Bosons with frustrated hopping on the honeycomb lattice with second neighbours at filling 1

Each site of the infinite honeycomb lattice with second neighbours (short bonds to first and long bonds to second neighbours) holds any number of bosons, n = b†b. A site has 3 short bonds and 6 long bonds.
H = Σ_short K_ij + 0.1 Σ_long K_ij + Σ u_i, with K_ij = b_i†b_j + h.c. and u = 8n(n − 1).
Bound e, the lowest energy per site at mean density ⟨n⟩ = 1.

Bounds and percentage ranges are rounded outwards (lower ends down, upper ends up). Gaps and other percentages come from the printed numbers.

Anderson's bound writes H as a sum of overlapping cluster Hamiltonians h, each at least its lowest level. A chemical potential handles the density: replacing u by v = u − n shifts e by −1. Each h conserves N = Σ n, so small N can be diagonalized (levels at or near the minimum are rounded down, to certified floors). For the tail of large N, h is bounded by a sum of one-site floors, since ±K_ij ≤ n_i + n_j.
A short bond has h = K₁₂ + (5/18)(v₁ + v₂). On |0, 2⟩, |1, 1⟩, |2, 0⟩ it is [35/9, √2, 0; √2, −5/9, √2; 0, √2, 35/9]. For N = 0…2 the lowest levels are 0, −1.278, −1.3231. For whole n the floor is (20/9)n² − 3.5n ≥ 3n − 77/18 on each end, so h ≥ 3N − 77/9, which is at least 0.4444 from N = 3 on.
A long bond has 0.1 times the h of a short bond.
So e ≥ 1 + 3/2 × (−1.3231) + 3 × (−0.1324) ≥ −1.382.

Trial states bound e from above. The best Gutzwiller product of one-site states that was found has n = 1. On-site energy 0 and hopping 0 give e ≤ 0.000. Products of clusters of 2 sites, holding 1/3 of the short bonds, give −0.123. Those of 3 sites, holding 4/9 of the short bonds and 1/9 of the long bonds, give −0.161. Those of 4 sites, holding 1/2 of the short bonds and 1/4 of the long bonds, give −0.178.

In the table, a cluster's bonds first have equal weights within a class, each with its share of its ends. Then each u, n and bond gets its own weight. The chemical potential is optimized for every entry. Sectors up to the listed N are certified one by one. A 4-clique is four mutually bonded sites. An asterisk means that the tail's floor is reached, so a higher N could do better. Gaps from the reweighted bounds to −0.178 are relative to T = 0.347, the size of the hopping energy in the cluster product.
clusters | sites | N ≤ | states in the largest sector | e ≥ (equal) | e ≥ (reweighted) | gap | seconds
bonds | 2, 2 | 24 | 25 | −1.382 | −1.382 | 347% | 0.3
pairs of adjacent bonds of one class | 3, 3 | 6 | 28 | −1.048 | −0.985 | 233% | 0.2
triangles | 3, 3, 3 | 6 | 28 | −0.908 | −0.572 | 114% | 0.5
4-cliques | 4 | 16 | 969 | −0.536 | −0.367* | 54% | 4

For the 4-cliques, leaving the weights of n or of u unoptimized gives −0.477 or −0.536. With all weights free, also making equivalent sites agree on every P(n) up to n = 4 gives −0.365. Thus −0.365 ≤ e ≤ −0.178, and the Gutzwiller bound is too high by 51% to 106% of T.

With the hopping scaled by s, using reweighted 4-cliques:
s | e ≥ | Gutzwiller e ≤ | its largest |⟨b⟩|
1/4 | −0.031 | 0.000 | 0
1/2 | −0.110 | 0.000 | 0
3/4 | −0.224 | 0.000 | 0
5/4 | −0.546 (limited by the tail) | −0.017 | 0.37
3/2 | −0.798 (limited by the tail) | −0.169 | 0.59
2 | −1.481 | −0.747 | 0.76
As e is concave in s, the true hopping energy at s = 1 is at least (−0.798 + 0.178)/0.5 = −1.24 and at most (−0.178 + 0.031)/0.75 = −0.196.